Ground-state bootstrap of three planar rotors with ferromagnetic coupling

The angles φⱼ have period 2π, and nⱼ = −i ∂/∂φⱼ has no cut-off. H = n₁² + n₂² + n₃² + V, with
  V = −4 cos(φ₁ − φ₃) − 4 cos(φ₁ − φ₂) − 4 cos(φ₂ − φ₃) − 2 cos 3φ₁ − 2 cos 3φ₂ − 2 cos 3φ₃.
Bound the ground energy E₀ on both sides.

Bounds are rounded outwards (lower ones down, upper ones up). Gaps and growth factors come from the printed numbers.

The ground state is invariant under (φ₁, φ₂, φ₃) → (−φ₁, −φ₂, −φ₃), (φ₂, φ₃) → (φ₃, φ₂) and (φ₁, φ₂) → (φ₂, φ₁). For an angle θ, write i[H, θ] = 2κm with [θ, m] = i, and V′ = i[m, V]. The stationarity of m sin tθ is the recursion 2κt⟨m cos tθ m⟩ = ⟨V′ sin tθ⟩ − ½κt³⟨cos tθ⟩. For instance, at t = 1:
  θ = 3φ₁: κ = 9, m = (1/3)n₁, V′ = (4 sin(φ₁ − φ₃) + 4 sin(φ₁ − φ₂) + 6 sin 3φ₁)/3
    ⟨m cos θ m⟩ = (6 − 27⟨cos 3φ₁⟩ + 4⟨cos(2φ₁ + φ₂)⟩ + 4⟨cos(2φ₁ + φ₃)⟩ − 4⟨cos(4φ₁ − φ₃)⟩ − 4⟨cos(4φ₁ − φ₂)⟩ − 6⟨cos 6φ₁⟩)/108
  θ = φ₁ − φ₃: κ = 2, m = 0.5n₁ − 0.5n₃, V′ = 4 sin(φ₁ − φ₃) + 2 sin(φ₁ − φ₂) + 2 sin(φ₂ − φ₃) + 3 sin 3φ₁ − 3 sin 3φ₃
    ⟨m cos θ m⟩ = 0.5 − 0.25⟨cos(φ₁ − φ₃)⟩ + 0.25⟨cos(φ₁ − φ₂)⟩ + 0.25⟨cos(φ₂ − φ₃)⟩ + 0.375⟨cos(2φ₁ + φ₃)⟩ + 0.375⟨cos(φ₁ + 2φ₃)⟩ − 0.5⟨cos(2φ₁ − 2φ₃)⟩ − 0.25⟨cos(2φ₁ − φ₂ − φ₃)⟩ − 0.25⟨cos(φ₁ + φ₂ − 2φ₃)⟩ − 0.375⟨cos(4φ₁ − φ₃)⟩ − 0.375⟨cos(φ₁ − 4φ₃)⟩

For a real periodic F, H is the local energy ε = (H exp F)/exp F plus a positive form in the operators ∂ⱼ − ∂ⱼF. Take
  F = 0.6 cos(φ₁ − φ₃) + 0.6 cos(φ₁ − φ₂) + 0.6 cos(φ₂ − φ₃) + 0.2 cos 3φ₁ + 0.2 cos 3φ₂ + 0.2 cos 3φ₃
  ∂₁F = −0.6 sin(φ₁ − φ₃) − 0.6 sin(φ₁ − φ₂) − 0.6 sin 3φ₁
  ∂₂F = 0.6 sin(φ₁ − φ₂) − 0.6 sin(φ₂ − φ₃) − 0.6 sin 3φ₂
  ∂₃F = 0.6 sin(φ₁ − φ₃) + 0.6 sin(φ₂ − φ₃) − 0.6 sin 3φ₃
  ε = −1.62 − 3.16 cos(φ₁ − φ₃) − 3.16 cos(φ₁ − φ₂) − 3.16 cos(φ₂ − φ₃) − 0.2 cos 3φ₁ − 0.36 cos(2φ₁ + φ₂) − 0.36 cos(2φ₁ + φ₃) − 0.36 cos(φ₁ + 2φ₂) − 0.36 cos(φ₁ + 2φ₃) − 0.2 cos 3φ₂ − 0.36 cos(2φ₂ + φ₃) − 0.36 cos(φ₂ + 2φ₃) − 0.2 cos 3φ₃ + 0.36 cos(2φ₁ − 2φ₃) + 0.36 cos(2φ₁ − φ₂ − φ₃) + 0.36 cos(2φ₁ − 2φ₂) + 0.36 cos(φ₁ + φ₂ − 2φ₃) + 0.36 cos(φ₁ − 2φ₂ + φ₃) + 0.36 cos(2φ₂ − 2φ₃) + 0.36 cos(4φ₁ − φ₃) + 0.36 cos(4φ₁ − φ₂) + 0.36 cos(φ₁ − 4φ₃) + 0.36 cos(φ₁ − 4φ₂) + 0.36 cos(4φ₂ − φ₃) + 0.36 cos(φ₂ − 4φ₃) + 0.18 cos 6φ₁ + 0.18 cos 6φ₂ + 0.18 cos 6φ₃
A sum of squares proves ε ≥ −11, so E₀ ≥ −11.

At level L, an operator O combines products of up to L of V's exponentials, and of up to L − 1 with one nⱼ. Every state has ⟨O†O⟩ ≥ 0, and the ground state is stationary and has ⟨O†[H, O]⟩ ≥ 0 too. The least and greatest ⟨H⟩ that they allow bound E₀, by exactly checked semidefinite duals. The gap is from the lower bound to the best trial energy, relative to the energy gained from V, −E₀ ≈ 8.78.

L | operators | lower, from ⟨O†O⟩ alone | lower | upper | gap | seconds
1 | 16 | −10.26 | −9.77 | none | 0.11 | 0.1
2 | 118 | −8.810 | −8.795 | −0.57 | 0.0022 | 6

Trial states give E₀ ≤ −8.58 (a product state) and E₀ ≤ −8.776 (all |nⱼ| ≤ 9). With constraints left out at level 2:

restriction | lower | distance from the best trial energy grows by
no exponential multiplies an nⱼ | −8.866 | ×4.7
only multiples of one term's angle | −8.866 | ×4.7
⟨O†[H, O]⟩ ≥ 0 only at level 1, stationarity kept | −8.807 | ×1.6
no product of two exponentials | −8.91 | ×7.1
no new operator uses φ₁ − φ₃, φ₁ − φ₂ or φ₂ − φ₃ | −9.07 | ×15

The constraints bound other means too. The last two columns are uncertified.

mean of | certified at level 2, with ⟨H⟩ ≤ the trial energy | an optimum of ⟨O†O⟩ ≥ 0 at level 1 | product state
cos(φ₁ − φ₂) | [0.8334, 0.8401] | 0.82 | 0.82
cos 3φ₁ | [0.387, 0.419] | 0.52 | 0.44
n₁² | [1.187, 1.270] | 0.92 | 1.31
n₁n₂ | [−0.229, −0.182] | −0.18 | 0 within 10⁻⁴

Second-order perturbation theory gives −12.67, which is provably too low. The harmonic approximation min V + ½Σω, with min V ≈ −18 and ω ≈ 6, 7.75, 7.75, gives −7.25, which is provably too high.